A parabolic quantum dot with Rashba coupling in a magnetic field

An electron in the continuum plane has H = ½π² + 2r² + 1.5(σ_xπ_y − σ_yπ_x) − 0.1σ_z, with π = p + 1.5(−y, x) for a field B = 3, Pauli matrices σ and ħ = m = e = 1. Enclose E, the lowest level with J = L_z + σ_z/2 = 1/2.

Bounds, including intermediate ones, are rounded outwards (lower ones down, upper ones up). Relative gaps and percentages come from the printed numbers.

The Fock–Darwin frequencies are Ω = √(4 + 2.25) = 2.5 and Ω ± B/2 = 4 and 1. With n₊ and n₋ circular quanta, L_z = n₊ − n₋ and the energy is 2.5 + 4n₊ + n₋ − 0.1σ_z. The coupling raises n₊ while turning ↑ to ↓, with the squared element (1.5·4)²(n₊ + 1)/2.5 = 14.4(n₊ + 1), and raises n₋ while turning ↓ to ↑, with 0.9(n₋ + 1). The sector is a chain with energies aᵢ and bonds bᵢ from i to i + 1:
i | n₊, n₋, spin | aᵢ | bᵢ²
0 | 0, 0, ↑ | 2.4 | 14.4
1 | 1, 0, ↓ | 6.6 | 0.9
2 | 1, 1, ↑ | 7.4 | 28.8
3 | 2, 1, ↓ | 11.6 | 1.8
4 | 2, 2, ↑ | 12.4 | 43.2
5 | 3, 2, ↓ | 16.6 | 2.7
6 | 3, 3, ↑ | 17.4 | 57.6
7 | 4, 3, ↓ | 21.6 | 3.6

Read as a gauge field, the coupling costs 2.25, and the diamagnetic inequality gives H ≥ 2 − 2.25 − 0.1 = −0.35. Completing a square on each mode instead leaves 2.5 − 0.1 − 3.6 for ↑ and 2.5 + 0.1 − 0.9 for ↓, so H ≥ −1.2.

Cutting the chain gives upper bounds. For lower bounds, Cauchy–Schwarz trades each bond b of the tail for shifts −w and −b²/w of its two sites. If the tail then stays above ε, there are at most as many levels below ε as negative pivots dᵢ = aᵢ − ε − bᵢ²/dᵢ₊₁.

Keep 3 sites, with w alternating between 2.9 and 0.2 from b₂ on. Site 3 becomes 11.6 − 0.2 − 28.8/2.9 ≥ 1.468, and site 4 becomes 12.4 − 2.9 − 1.8/0.2 ≥ 0.500. Every two sites these rise by 0.034 and 0.50. At ε = 0.109:
  d₂ = 7.291 − 2.9 ≈ 4.391
  d₁ = 6.491 − 0.9/4.391 ≈ 6.28604
  d₀ = 2.291 − 14.4/6.28604 ≈ 0.00021
With no negative pivots, E ≥ 0.109. The plain cut at ε = 0.131 has
  d₂ = 7.269
  d₁ = 6.469 − 0.9/7.269 ≈ 6.34519
  d₀ = 2.269 − 14.4/6.34519 ≈ −0.00044
With one negative pivot, E ≤ 0.131.

Keep 6 sites, with w alternating between 0.19 and 2.9 from b₅ on. Site 6 becomes 17.4 − 2.9 − 2.7/0.19 ≥ 0.2894736, and site 7 becomes 21.6 − 0.19 − 57.6/2.9 ≥ 1.5479310. Every two sites these rise by 0.26 and 0.034. At ε = 0.1131586:
  d₅ = 16.4868414 − 0.19 ≈ 16.2968414
  d₄ = 12.2868414 − 43.2/16.2968414 ≈ 9.63602098
  d₃ = 11.4868414 − 1.8/9.63602098 ≈ 11.300042305
  d₂ = 7.2868414 − 28.8/11.300042305 ≈ 4.73817838
  d₁ = 6.4868414 − 0.9/4.73817838 ≈ 6.296894984
  d₀ = 2.2868414 − 14.4/6.296894984 ≈ 0.000000022
With no negative pivots, E ≥ 0.1131586. The plain cut at ε = 0.1131601 has
  d₅ = 16.4868399
  d₄ = 12.2868399 − 43.2/16.48684 ≈ 9.666568
  d₃ = 11.4868399 − 1.8/9.666568 ≈ 11.3006311
  d₂ = 7.2868399 − 28.8/11.3006311 ≈ 4.7383097
  d₁ = 6.4868399 − 0.9/4.7383097 ≈ 6.29689875
  d₀ = 2.2868399 − 14.4/6.29689875 ≈ −0.00000011
With one negative pivot, E ≤ 0.1131601.

In exact arithmetic, with gaps relative to the oscillator energy 2.5:
sites | first w | lower | upper | relative gap | seconds
1 | 2.9 | −0.6 | 2.5 | 1.2 | 0.03
2 | 0.21 | 0.107 | 0.163 | 0.022 | 0.04
3 | 2.9 | 0.109 | 0.131 | 0.0088 | 0.04
4 | 0.2 | 0.11312 | 0.11360 | 1.9e-4 | 0.04
5 | 2.9 | 0.11314 | 0.11326 | 4.8e-5 | 0.05
6 | 0.19 | 0.1131586 | 0.1131601 | 6.0e-7 | 0.05
8 | 0.19 | 0.1131586525 | 0.1131586549 | 9.6e-10 | 0.05

The eigenstate's weights on sites 0 to 5 are about 0.7241, 0.2629, 0.0105, 0.0024, 4.6e-5 and 7.5e-6 (uncertified). They give ⟨σ_z⟩ ≈ 0.469. Second-order perturbation theory from site 0 gives 2.4 − 14.4/4.2 ≈ −1.029, which is below the best lower bound by 46% of 2.5.

The lowest level at six values of J:
J | without the coupling | lower | upper
3/2 | 6.4 | 2.68296 | 2.68297
1/2 | 2.4 | 0.11315 | 0.11316
−1/2 | 2.6 | 0.71837 | 0.71838
−3/2 | 3.6 | 1.42165 | 1.42166
−5/2 | 4.6 | 2.17287 | 2.17288
−7/2 | 5.6 | 2.95406 | 2.95407
Of these, J = 1/2 is the lowest.